Is there a bond in the 3dδ state of NeH¹⁰⁺?

An electron in ℝ³ has H = −½Δ − 10/r_A − 1/r_B in atomic units, with A and B fixed R apart. In ξ = (r_A+r_B)/R and η = (r_B−r_A)/R, the level that becomes 3d in the united atom, 3dδ, has axial angular momentum m = 2, no node in ξ and no node in η. With its energy E(R), does W = E + 10/R have a well, or dip under its limit at infinite R?

Bounds are rounded outwards (lower ones down, upper ones up), with R²E rounded down and distances after "good to" up. The percentage and the limit on t come from the printed numbers, and are rounded down.

At large R, 3dδ becomes A's n = 3 parabolic state with n₁ = 0, n₂ = 0, at −50/9. There W ≈ −50/9 + 9/R + 9/(25R³) (uncertified), which repels at long range through the charges 1 and 9 of the fragments.

With E = −2p²/R², 2r_Ar_B(H−E) is the sum of X = −∂(ξ²−1)∂ + 4/(ξ²−1) + p²(ξ²−1) − 11Rξ on ξ > 1 and Y = −∂(1−η²)∂ + 4/(1−η²) + p²(1−η²) − 9Rη on |η| < 1. X's lowest eigenvalue α and Y's lowest β grow with p and cancel at the level, so 3dδ lies above a trial energy exactly when α + β > 0 there. On Laguerre and Legendre series, X and Y are diagonal plus a sum of squares. Dropping the squares beyond a cut gives exact floors under α and β, and zeroing the coefficients beyond it gives ceilings. At R = 15.2, cuts at N Laguerre and L Legendre terms give:
N | L | W ≥ | W ≤ | above −50/9?
2 | 8 | −12.510 | −3.955 | undecided
2 | 10 | −9.336 | −4.516 | undecided
2 | 12 | −6.596 | −4.814 | undecided
2 | 14 | −5.244 | −4.928 | yes
2 | 16 | −4.997 | −4.957 | yes
2 | 18 | −4.967 | −4.962 | yes

By the virial theorem the product RE falls as R grows, with slope −⟨−½Δ⟩. So a floor under E at R keeps W ≥ −50/9 inwards as far as (RE + 10)/(−50/9). From R = 20:
E(20) ≥ −5.61, so RW ≥ 20×(−5.61) + 10 = −102.2, good to 18.4.
E(18.4) ≥ −5.61, so RW ≥ 18.4×(−5.61) + 10 = −93.224, good to 16.8.
E(16.8) ≥ −5.62, so RW ≥ 16.8×(−5.62) + 10 = −84.416, good to 15.2.
E(15.2) ≥ −5.63, so RW ≥ 15.2×(−5.63) + 10 = −75.576, good to 13.7.
E(13.7) ≥ −5.63, so RW ≥ 13.7×(−5.63) + 10 = −67.131, good to 12.1.
E(12.1) ≥ −5.64, so RW ≥ 12.1×(−5.64) + 10 = −58.244, good to 10.5.
E(10.5) ≥ −5.66, so RW ≥ 10.5×(−5.66) + 10 = −49.43, good to 8.9.
E(8.9) ≥ −5.67, so RW ≥ 8.9×(−5.67) + 10 = −40.463, good to 7.3.
E(7.3) ≥ −5.7, so RW ≥ 7.3×(−5.7) + 10 = −31.61, good to 5.7.
E(5.7) ≥ −5.73, so RW ≥ 5.7×(−5.73) + 10 = −22.661, good to 4.1.
E(4.1) ≥ −5.8, so RW ≥ 4.1×(−5.8) + 10 = −13.78, good to 2.5.
E(2.5) ≥ −5.94, so RW ≥ 2.5×(−5.94) + 10 = −4.85, good to 0.9.
E(0.9) ≥ −6.37, so RW ≥ 0.9×(−6.37) + 10 = 4.267, which isn't negative.
These 13 steps (70 ms) prove W ≥ −50/9 for all R ≤ 20. They exclude neither a well above −50/9 nor one beyond 20. The 9/R alone would allow steps of 9/(50/9) ≈ 1.62; the first is 1.6, and the shortest but the last 1.5.

As the lowest level of its symmetry, 3dδ also has a concave R²E, since in lengths scaled by R it is the minimum of expectation values that are linear in R. So its chords are floors, and 6 of them (with coefficients shown rounded) do the same work:
0 to 1: R²E from 0 to −6.32, so W ≥ 3.68/R ≥ 3.6800
1 to 2: R²E from −6.32 to −24.07, so W ≥ 11.43/R² − 7.75/R ≥ −1.0175
2 to 5: R²E from −24.07 to −143.83, so W ≥ 55.77/R² − 29.92/R ≥ −4.0130
5 to 10: R²E from −143.83 to −565.53, so W ≥ 277.87/R² − 74.34/R ≥ −4.9722
10 to 15: R²E from −565.53 to −1264.98, so W ≥ 833.37/R² − 129.89/R ≥ −5.0613
15 to 20: R²E from −1264.98 to −2242.21, so W ≥ 1666.71/R² − 185.446/R ≥ −5.1584

At R = 15.2, E ≤ −5.6212 lies at least 0.0656 under −50/9, which is at least 9.97% of the repulsion 10/15.2. Multiplying both charges by t and dividing R by t multiplies E by t² and the repulsion by t³, so 3dδ would dip under its limit for t < 0.0997.